Stability against breakup of charges (−1, −1, +2, +1) of masses (5, 2, 1, 1) in a plane

Four point charges move in a continuous plane, with H = Σ pᵢ²/2mᵢ + Σᵢ<ⱼ qᵢqⱼ/rᵢⱼ and ħ = 1. Particles 1 to 4 have charges −1, −1, +2, +1 and masses 5, 2, 1, 1. E is the bottom of the spectrum, at zero total momentum. Labels such as 13 name groups of particles. Is there a bound state, and by how much?

All bounds are rounded outwards (lower ones down, upper ones up). Percentages come from the printed numbers and, except the first trial function's, are rounded down.

By the HVZ theorem the continuum starts at the lowest breakup into two fragments. A trial energy proves binding only against lower bounds on those. A fragment with no attraction counts as 0, and a pair with attraction −g/r and ν = 1/mᵢ + 1/mⱼ has −2g²/ν. Triples are bounded below by a verified local energy (Barta) or by their pairs. Upper bounds come from Gaussians or from their own breakups. Rounded outwards:
13: g = 2, ν = 1.2, energy [−6.6667, −6.6666]
14: g = 1, ν = 1.2, energy [−1.6667, −1.6666]
23: g = 2, ν = 1.5, energy [−5.3334, −5.3333]
24: g = 1, ν = 1.5, energy [−1.3334, −1.3333]
123: [−9.5704, −9.5171], at least 42% below its pair 13
124: [−1.7806, −1.7654], at least 5.9% below its pair 14
134: [−6.6782, −6.6666], not shown to be below its pair 13
234: [−5.3410, −5.3333], not shown to be below its pair 23

The breakups are:
fragments | their charges | energy
123 + 4 | 0, +1 | [−9.5704, −9.5171]
13 + 24 | +1, 0 | [−8.0001, −7.9999]
14 + 23 | 0, +1 | [−7.0001, −6.9999]
134 + 2 | +2, −1 | [−6.6782, −6.6666]
234 + 1 | +2, −1 | [−5.3410, −5.3333]
124 + 3 | −1, +2 | [−1.7806, −1.7654]
12 + 34 | −2, +3 | 0
The lowest is 123 + 4.

A first trial function is exp(−Σ aᵢⱼrᵢⱼ²), with a₁₃ = 3.8, a₁₄ = 0.0073, a₂₃ = 1.3, a₂₄ = 0.0047 and the rest zero. Its kinetic energy is Σaν ≈ (3.8 × 1.2 + 0.0073 × 1.2 + 1.3 × 1.5 + 0.0047 × 1.5) ≈ 6.53. Each ⟨1/r⟩ is √(2π/Ω), where Ω is the pair's resistance in a network of conductances aᵢⱼ: Ω₁₂ = 1.029, Ω₁₃ = 0.2630, Ω₁₄ = 83.49, Ω₂₃ = 0.7675, Ω₂₄ = 83.71, Ω₃₄ = 83.55. The potential energy is 2.471 − 2 × 4.888 − 0.2743 − 2 × 2.861 − 0.2740 + 2 × 0.2742 ≈ −13.03. The total, about −6.50, is 32% short of −9.5704.

Sums of such Gaussians, with every aᵢⱼ locally optimized as a random search adds terms, under a growing cap on their widths, give in ball arithmetic the upper bounds U. Margins are relative, and rounded down.
Gaussians | U | margin below −9.5704 | below −9.5171 (no proof) | seconds
1 | −7.00 | −26.9% | −26.5% | 0.07
3 | −8.82 | −7.85% | −7.33% | 0.2
8 | −9.42 | −1.58% | −1.03% | 0.6
20 | −9.5099 | −0.633% | −0.0757% | 1.4
60 | −9.5380 | −0.339% | 0.219% | 3.0
200 | −9.5451 | −0.265% | 0.294% | 10

The best U is 0.028 below the fragments' own upper bound, but two upper bounds prove nothing. Binding stays unproved until 123 + 4 can be shown to lie above −9.5451. A separate splitting of H into triples gives E ≥ −10.334, so the binding energy is at most 0.817.

In the last trial state (⟨1/r⟩ is rounded so as to raise the energy, and ⟨r⟩ is uncertified):
pairs | qᵢqⱼ | ⟨1/r⟩ | ⟨r⟩ | ⟨r⟩ of the pair alone
12 | +1 | 3.1969 | 0.486 | –
13 | −2 | 6.3195 | 0.319 | 0.300
14 | −1 | 0.84618 | 2.85 | 0.600
23 | −2 | 4.6884 | 0.430 | 0.375
24 | −1 | 0.88374 | 2.85 | 0.750
34 | +2 | 0.72938 | 2.88 | –